Raising a lower bound a few Pauli strings at a time: one C–H σ bond of propiolactone with its C3–H6 and C3–H7 bonds stretched to 1.55 Å

Propiolactone (C₃H₄O₂, SMILES O=C1CCO1, with its heavy atoms numbered from the left), with its C3–H6 and C3–H7 bonds stretched from 1.09 to 1.55 Å. We keep 2 electrons in 2 localized RHF/6-31G orbitals, and freeze the other 36. Filled in the mean field: 1 = σ(C3–H7). Empty: 2 = σ*(C3–H7).

Let a_p and b_p remove an up and a down electron from orbital p, and E_pq = a_p†a_q + b_p†b_q. Then H = Σ h_pq E_pq + ½ Σ (pq|rs) (E_pq E_rs − δ_qr E_ps) is defined by these rounded integrals, with h_pq = h_qp and (pq|rs) = (qp|rs) = (rs|pq). Any others are set to zero. That can drop small repulsion integrals, apart from their mean field, which we add to h. With that and the rounding, this H is only a model of the active space. Energies are in millihartree.
h11 = −1117, h22 = −674, h12 = −10
(11|11) = 549, (11|22) = 540, (22|22) = 571
(12|12) = 161
(11|12) = 10, (22|12) = −8

Number the spin orbitals so that c_p = a_p and c_(p+2) = b_p. The Jordan–Wigner transformation gives each a qubit, with c_j = Z_1⋯Z_(j−1)(X_j + iY_j)/2, so that its occupation is (1 − Z_j)/2. Then H is the average of this sum and its image under the exchange of up and down, j ↔ j + 2:
−1051.5 + 383 Z1 − 71 Z2 − 9 Y1Y2 − 9 X1X2 + 189.5 Z1Z2 + 137.25 Z1Z3 + 270 Z1Z4 + 142.75 Z2Z4 − 5 Y1Y2Z3 − 5 X1X2Z3 + 4 Y1Y2Z4 + 4 X1X2Z4 + 40.25 Y1Y2Y3Y4 + 80.5 Y1Y2X3X4 + 40.25 X1X2X3X4

E₀ is the lowest energy of this finite-basis H for N↑ = 1 up and N↓ = 1 down electrons. ⟨H⟩ is linear in the moments, the expectation values of Pauli strings. As H is real, we can take the state to be real. Then strings with an odd number of Y's have moment zero, and so do those that change N↑ by an odd number. We also average the state over the exchange, so that images have the same moment. Minimizing ⟨H⟩ over all values of the moments that meet a chosen set of necessary conditions is a semidefinite program, and gives a lower bound (the moment or sum-of-squares hierarchy, or bootstrap).

The conditions that we impose are:
- Box bounds: every moment is within ±1.
- The square O†O has ⟨O†O⟩ ≥ 0 for every real combination O of the operators in a chosen basis, so that their moment matrix ⟨A†B⟩ is positive semidefinite. The basis can hold 1 and any string that is quadratic in the fermions: a single Z, or X or Y on each of two qubits with Z's between them, times i if it has one Y. The matrix has two blocks: mixed, for those that change N↑ by one, and same-spin, for the others. A moment enters the program when it first appears in H or in a condition, so a larger basis can bring new unknowns. So we test a candidate on the known part of its matrix, leaving out the operators whose products with it are new moments.
- Sum rules: ⟨(2N↑ − 2)P⟩ = ⟨(2N↓ − 2)P⟩ = 0 for every operator P that the basis can hold, where 2N↑ = 2 − Z1 − Z2 and 2N↓ = 2 − Z3 − Z4.

This H is small enough to diagonalize, so we do that first. To make a trial state, we take the main kets of the exact lowest state, and optimize and round their amplitudes. This trial state, which we don't normalize, gives an upper bound. Its kets give the qubits in order, with Z = 1 on 0 and Z = −1 on 1.
ψ = 50|1010⟩ − 9|0101⟩
Its energy is U ≈ −1712.645, and its correlation energy, counted from its first ket, is 28. By the gap we mean U minus the lower bound, and by a gain or loss a rise or fall of the lower bound. We also use E₀ to judge our progress and decide when to stop.

We start with these operators in the basis:
Block same-spin: 1
The bound is then −1902.0.

At each step we look for single operators or small groups that would rule out the current minimizer, and shortlist them, mainly by cheap estimates that use ψ. We try each candidate by solving again, and keep the one that raises the bound most per operator. Those that we show or work through are picked afterwards: the winner, and a sample that favours large gains and violations. Choices are made before rounding, and ties or very near ties are broken arbitrarily. Gains, losses and computed bounds follow from the rounded gaps, so a very small gain or loss shows as zero. Moments, matrix entries, weights and other diagnostics are each rounded from unrounded values, so they can disagree in the last digits, or show as zero when small. Numbers are computed in floating point unless they are called proved. Proved bounds are rounded outwards, and the windows between them come from the printed numbers, as do percentages. By the minimizer we mean the optimal moments, taken near their analytic centre if they aren't unique.

The dual solution is a certificate: it writes ⟨H⟩ as the bound plus nonnegative terms, such as weighted squares. A term's slack is its value in ψ, so the slacks add up to the gap and show where the bound, or ψ, falls short. In a tight certificate, an operator's square can therefore have a large weight only if the operator nearly annihilates ψ. A certificate's split into squares isn't unique, so squares that we quote in different places can come from different splits.

Step 1. The gap is 189.4. We try 23 candidates, and show 8.
(a) The minimizer has ⟨X1X2Z3⟩ = 1 (0.00 in ψ; coefficient −5 in ⟨H⟩, counting every term with this moment) and ⟨Y1Y2X3X4⟩ = −1 (−0.35 in ψ; coefficient 80.5 in ⟨H⟩). For O = X3X4 − 0.7 Z1 + 0.7 Y1Y2,
⟨O†O⟩ = 1.98 − 1.4⟨X1X2Z3⟩ + 1.4⟨Y1Y2X3X4⟩ = 1.98 − 1.40 − 1.40 = −0.82, against 1.5 in ψ.
Adding Z1, Y1Y2 and X3X4 would constrain ⟨Y1Y2X3X4⟩, ⟨Z1⟩, ⟨Y1Y2⟩, ⟨X1X2⟩ and ⟨X1X2Z3⟩, whose box-bound terms have slack 52 + 14 + 9 + 9 + 5 = 89. They gain 27.0, though none of them helps alone.
(b) The minimizer has ⟨Y1Y2⟩ = 1 (0.00 in ψ; coefficient −9 in ⟨H⟩), ⟨X1X2⟩ = 1 (0.00 in ψ; coefficient −9 in ⟨H⟩) and ⟨Z2⟩ = 1. For O = Y1Y2 + 0.9 X3X4 − 0.5 iY1X2 − 0.9,
⟨O†O⟩ = 2.87 + 1.8⟨Y1Y2X3X4⟩ − ⟨Z2⟩ − 1.8⟨Y1Y2⟩ − 1.62⟨X1X2⟩ = 2.87 − 1.80 − 1.00 − 1.80 − 1.62 = −3.35, against 1.3 in ψ.
Adding iY1X2, Y1Y2 and X3X4 would constrain ⟨Y1Y2X3X4⟩, ⟨Z2⟩, ⟨Y1Y2⟩ and ⟨X1X2⟩, whose box-bound terms have slack 52 + 14 + 9 + 9 = 84. They gain 91.2, though none of them helps alone.
Gains from other candidates: iY1X2, X1X2 and Y3Y4 → 91.2; Y1Y2, iX1Y2 and X3X4 → 91.2; Y1Y2, Z2 and X3X4 → 27.0; X1X2, iX1Y2 and Y3Y4 → 91.2; X1X2, Y3Y4 and Z4 → 27.0; Y1Z2Y3, iY1Z2Z3X4 and iX2Y3 → 17.5.
We keep iY1X2, Y1Y2 and X3X4. To see why iY1X2 and Y1Y2 go together, note that iY1X2|1010⟩ = Y1Y2|1010⟩. So this ket of ψ is annihilated by iY1X2 − Y1Y2. Its square averages to 0.13 in ψ, against 1.0 for iY1X2 alone. The new certificate has iY1X2 in the square of Y1Y2 − 0.98 iY1X2 + 0.17 X3X4 − 0.03, with weight 231.

In tables, O combines the new operators, and perhaps some already in the basis, so that its square has a negative average at the minimizer.

Step 2. The gap is 98.2. We try 23 candidates, and show 9.
The off-diagonal moments that lower the minimizer's energy most, relative to ψ, are ⟨Y1Y2Y3Y4⟩ = −1 (−0.35 in ψ; coefficient 40.25 in ⟨H⟩), ⟨X1X2X3X4⟩ = −1 (−0.35 in ψ; coefficient 40.25 in ⟨H⟩), ⟨Y1Y2Z3⟩ = 1 (0.00 in ψ; coefficient −5 in ⟨H⟩) and ⟨X1X2Z3⟩ = 1 (0.00 in ψ; coefficient −5 in ⟨H⟩).
The minimizer has ⟨Z1Z4⟩ = 1 (−1.00 in ψ), ⟨X1X2Z3⟩ = 1 (0.00 in ψ; coefficient −5 in ⟨H⟩), ⟨Z1⟩ = −0.98, ⟨Z2⟩ = 0.98 and ⟨X1X2⟩ = 0.03. For O = Z3 − 0.8 Z2 − 0.5 X1X2 + 0.8,
⟨O†O⟩ = 2.53 − 1.6⟨Z1Z4⟩ − ⟨X1X2Z3⟩ + 1.6⟨Z1⟩ − 1.28⟨Z2⟩ − 0.8⟨X1X2⟩ = 2.53 − 1.60 − 1.00 − 1.57 − 1.25 − 0.02 = −2.91, against 1.4 in ψ.
Adding X1X2, Z2 and Z3 would constrain ⟨X1X2X3X4⟩, ⟨Z1Z4⟩, ⟨Y1Y2Z3⟩, ⟨X1X2Z3⟩ and ⟨X1X2Z4⟩, whose box-bound terms have slack 26 + 7 + 5 + 5 + 5 = 48. They gain 68.4, and separately they gain 31.6, 9.1 and 9.2.
Other candidates:
add | O | ⟨O†O⟩ | in ψ | gain
Z1, Z3 | Z1 + Z3 + 1 | −2.9 | 1.3 | 37.5
Z1, Z3, Y3Y4 | Z1 + 0.8 Z3 − 0.5 Y3Y4 + 0.8 | −2.9 | 1.4 | 68.4
Z1, Z4 | Z1 − Z4 + 1 | −2.9 | 1.3 | 37.5
X1X2 | X1X2 − 0.7 iY1X2 + 0.7 X3X4 | −0.80 | 0.18 | 31.6
X1X2, Y3Y4 | Y1Y2 − X1X2 + Y3Y4 − X3X4 | −3.3 | 0 | 60.0
Z2, Z3, Y3Y4 | Z2 − 0.8 Z3 + 0.5 Y3Y4 − 0.8 | −2.9 | 1.4 | 68.4
Y3Y4 | Y1Y2 − 0.7 iY1X2 + 0.7 Y3Y4 | −0.80 | 0.18 | 31.6
Y1Z2Y3, X1Z2Z3X4, Y2Y3 | X1Z2Z3X4 − 0.7 Y1Z2Y3 − 0.7 Y2Y3 | −0.82 | 1.5 | 8.0
We keep X1X2. Note that X1X2|1010⟩ = Y1Y2|1010⟩. So this ket of ψ is annihilated by X1X2 − Y1Y2. Its square averages to 0 in ψ, against 1.0 for X1X2 alone. The new certificate has X1X2 in the square of X1X2 − 0.88 Y1Y2 − 0.12 iY1X2 + 0.03 X3X4 + …, with weight 628, and its cross terms with X1X2 supply all of the coefficient 40.25 of ⟨X1X2X3X4⟩ in ⟨H⟩.

Step 3. The gap is 66.6. We try 23 candidates, and show 7.
Off the diagonal, the energy is lowered most by ⟨Y1Y2Y3Y4⟩ = −1 (−0.35 in ψ; coefficient 40.25 in ⟨H⟩), ⟨Y1Y2Z3⟩ = 1 (0.00 in ψ; coefficient −5 in ⟨H⟩), ⟨X1X2Z3⟩ = 1 (0.00 in ψ; coefficient −5 in ⟨H⟩) and ⟨Y1Y2Z4⟩ = −1 (0.00 in ψ; coefficient 4 in ⟨H⟩).
The minimizer has ⟨Y1Y2Y3Y4⟩ = −1 (−0.35 in ψ; coefficient 40.25 in ⟨H⟩) and ⟨Z2⟩ = 0.97. For O = Y1Y2 − 0.7 iY1X2 + 0.7 Y3Y4,
⟨O†O⟩ = 1.98 − 1.4⟨Z2⟩ + 1.4⟨Y1Y2Y3Y4⟩ = 1.98 − 1.36 − 1.40 = −0.78, against 0.18 in ψ.
Adding Y3Y4 would constrain ⟨Y1Y2Y3Y4⟩, whose box-bound term has slack 26. It gains 28.4.
Other candidates:
add | O | ⟨O†O⟩ | in ψ | gain
Z1 | Z1 − 0.7 X3X4 + 0.7 | −0.80 | 0.67 | 9.1
Z1, Z3 | Z1 + Z3 + 1 | −2.9 | 1.3 | 36.8
Z2, Z3, Y3Y4 | Z2 − 0.8 Z3 + 0.5 Y3Y4 − 0.8 | −2.9 | 1.4 | 64.1
Z3 | Y1Y2 − Z3 − 0.6 iY1X2 − 0.6 | −1.6 | 0.47 | 18.2
Z4 | Y1Y2 + Z4 − 0.6 iY1X2 − 0.6 | −1.6 | 0.47 | 18.2
iY1Z2X3, iX1Z2Z3Y4, iX2Z3Y4 | iY1Z2X3 + 0.7 iX1Z2Z3Y4 + 0.7 iX2Z3Y4 | −0.82 | 1.5 | 8.0
We keep Y3Y4. Note that Y3Y4|1010⟩ = X3X4|1010⟩. So this ket of ψ is annihilated by Y3Y4 − X3X4. Its square averages to 0 in ψ, against 1.0 for Y3Y4 alone. The new certificate has Y3Y4 in the square of Y3Y4 − 0.97 X3X4 − 0.08 iY1X2 + 0.04 Y1Y2 + …, with weight 467, and its cross terms with Y3Y4 supply all of the coefficient 40.25 of ⟨Y1Y2Y3Y4⟩ in ⟨H⟩.

Step 4. The gap is 38.2. We try 22 candidates, and show 12.
Terms with most slack, taking at most one from each block: 3.3(1 + ⟨Z1Z3⟩) has 7; 3.3(1 − ⟨Z1Z4⟩) has 7; 3.3(1 + ⟨Z2Z4⟩) has 7.
(a) The minimizer has ⟨Y1Y2Z3⟩ = 1 (0.00 in ψ; coefficient −5 in ⟨H⟩), ⟨Z1⟩ = −0.94, ⟨Z2⟩ = 0.94 and ⟨Y1Y2⟩ = 0.02. For O = Y1Y2 − Z3 − 0.6 iY1X2 − 0.6,
⟨O†O⟩ = 2.72 − 2⟨Y1Y2Z3⟩ − 1.2⟨Z2⟩ − 1.2⟨Y1Y2⟩ + 1.2⟨Z1⟩ = 2.72 − 2.00 − 1.13 − 0.02 − 1.13 = −1.56, against 0.47 in ψ.
Adding Z3 would constrain ⟨Y1Y2Z3⟩ and ⟨X1X2Z3⟩, whose box-bound terms have slack 4.5 + 4.5 = 9.0. It gains 18.1.
(b) For O = Z1 − 0.7 Y3Y4 + 0.7,
⟨O†O⟩ = 1.98 − 1.4⟨Y1Y2Z3⟩ + 1.4⟨Z1⟩ − 0.98⟨Y1Y2⟩ = 1.98 − 1.40 − 1.32 − 0.02 = −0.76, against 0.67 in ψ.
Adding Z1 would constrain ⟨Y1Y2Z3⟩ and ⟨X1X2Z3⟩, whose box-bound terms have slack 4.5 + 4.5 = 9.0. It gains 17.8.
Gains from other candidates: Z1, Z2 and Z4 → 35.7; Z1 and Z3 → 35.7; Z1 and Z4 → 35.7; Z2 → 17.8; Z2, Z3 and Z4 → 35.7; Z2 and Z4 → 35.7; Z4 → 18.1; iY1Z2X3, Y1Z2Y3 and X1Z2X3 → 17.5; Y1Z2Y3, X1Z2X3 and iX1Z2Y3 → 17.5; iY1Z2Z3X4, Y1Z2Z3Y4 and X1Z2Z3X4 → 17.5.
We keep Z3.

Step 5. The gap is 20.11. We try 22 candidates, and show 7.
Terms with most slack: 3.3(1 + ⟨Z1Z3⟩) has 7; 3.3(1 − ⟨Z1Z4⟩) has 7; 3.3(1 + ⟨Z2Z4⟩) has 7.
(a) The minimizer has ⟨Z1Z3⟩ = −1 (1.00 in ψ) and ⟨Z1⟩ = −0.94. For O = Z1 + Z3 + 1,
⟨O†O⟩ = 3 + 2⟨Z1Z3⟩ + 4⟨Z1⟩ = 3.00 − 2.00 − 3.76 = −2.76, against 1.3 in ψ.
Adding Z1 would constrain ⟨Z1Z3⟩, whose box-bound term has slack 6.7. It gains 17.64.
(b) The minimizer has ⟨Z2Z4⟩ = −1 (1.00 in ψ) and ⟨Z2⟩ = 0.94. For O = iY2Z3X4 − Y2Z3Y4 + X2Z3X4,
⟨O†O⟩ = 3 − 4⟨Z2⟩ + 2⟨Z2Z4⟩ = 3.00 − 3.76 − 2.00 = −2.76, against 1.3 in ψ.
Adding iY2Z3X4, Y2Z3Y4 and X2Z3X4 would constrain ⟨Z2Z4⟩, whose box-bound term has slack 6.7. They gain 17.58.
Gains from other candidates: Z2 → 17.64; iY1Z2X3, Y1Z2Y3 and iX1Z2Y3 → 17.58; iY1Z2X3, X1Z2X3 and iX1Z2Y3 → 17.58; iY2X3, X2X3 and iX2Y3 → 17.58; Y2Y3, X2X3 and iX2Y3 → 17.58.
We keep Z1. Note that Z1|1010⟩ = −|1010⟩. So this ket of ψ is annihilated by Z1 + 1. Its square averages to 0.13 in ψ, against 1.0 for Z1 alone. The new certificate has Z1 in the square of iY1X2 + 0.76 Z1 − 0.19 X3X4 + 1.41 + …, with weight 8.7, and its cross terms with Z1 supply −2.5 of the coefficient −5 of ⟨X1X2Z3⟩ in ⟨H⟩.

Step 6. The gap is 2.473.
Terms with most slack: the square of iY1X2 + 0.78 Z1 + 0.78 Z3 + 1.45 + … with weight 8.3 has 2.4.
We find no single operator or small group that rules out the minimizer.
A larger group can help where its members can't. So when progress is slow, we may also add many of a block's operators at once, and repeatedly drop those that the certificate needs least. Of the groups along the way that are small enough for one step (never over 14) and keep over 15% of the gain that the pruning starts with, we take the one that gains most per operator. Blocks that lack fewer than four operators are left out. A dash means that the operators added gain too little to be worth pruning, or that pruning left no such group.
block | missing operators | gain from all | group left by pruning | its gain | per operator
same-spin | 5 | 0.000 | – | – | –
mixed | 16 | 2.386 | iX1Z2Y3, iY2Z3X4, Y2Z3Y4, iX2Y3, X2Z3X4 | 2.386 | 0.477
We keep iX1Z2Y3, iY2Z3X4, Y2Z3Y4, iX2Y3 and X2Z3X4.

With 12 operators added, the bound is −1712.732 and the gap is 0.087. We stop here, because little is left to gain in this way.

Putting every allowed operator into the basis would leave a gap of 0.087.

To see which of the first 5 choices still matter, we take each out of the final basis in turn:
operators | gain when added | loss if removed now
iY1X2, Y1Y2, X3X4 | 91.2 | 94.9
X1X2 | 31.6 | 0.000
Y3Y4 | 28.4 | 28.32
Z3 | 18.1 | 0.308
Z1 | 17.64 | 0.024

For a proof in whole numbers, we take the conditions that we chose, and leave out operators or split blocks wherever that loses little. We then search for whole numbers near their sum-of-squares certificate for 40⟨H⟩, by lattice reduction and simulated annealing, having found nothing good enough for 20⟨H⟩. Each Gram matrix W below is given by its lower triangle. It is positive semidefinite, since in Gaussian elimination every pivot is positive, and so Σ W_AB ⟨A†B⟩ ≥ 0.

X3X4: 17661
Y3Y4: −17121 17391
Y1Y2: 1610 805 7204
iY1X2: −1509 −764 −6781 6383
Z3: 154 −315 −486 459 95
Z1: −180 306 381 −360 −86 79
Pivots: 17661, 793, 3.7, 0.07, 45, 0.29

iY2Z3X4: 2438
Y2Z3Y4: −1190 654
X2Z3X4: 1109 −468 578
iX1Z2Y3: 805 −394 365 266
Pivots: 2438, 73, 0.07, 0.04

Sum rules: (2N↑ − 2)(−15320 + 59557 Z1 − 360 iY1X2 − 5783 Z3 − 160 Y3Y4 − 160 X3X4 − 4903 Z4)
Subtract the averages of all these from 40⟨H⟩. For example, these coefficients of 40⟨H⟩ split as follows:
⟨Y1Y2⟩: −360 = −360 (sum rules)
⟨X1X2⟩: −360 = −720 (same-spin) + 360 (sum rules)
⟨Y1Y2Y3Y4⟩: 1610 = 1610 (same-spin)
⟨Y1Y2X3X4⟩: 3220 = 3220 (same-spin)
⟨X1X2X3X4⟩: 1610 = 1610 (mixed)
The remainder is −35252 + 32895⟨Z1Z2⟩ − 121⟨Z1Z3⟩ + 114⟨Z1Z4⟩ − 129⟨Z2Z4⟩, which by the box bounds is at least −68511.
So E₀ ≥ −68511/40. The computed bound was −1712.732, so this shorter proof gives up 0.043.

With the trial state, we have proved −1712.775 ≤ E₀ ≤ −1712.645, a window of 0.130, or 0.46% of ψ's correlation energy. Our earlier diagonalization gave E₀ ≈ −1712.732, so the lower bound is off by 0.043 and the upper by 0.087.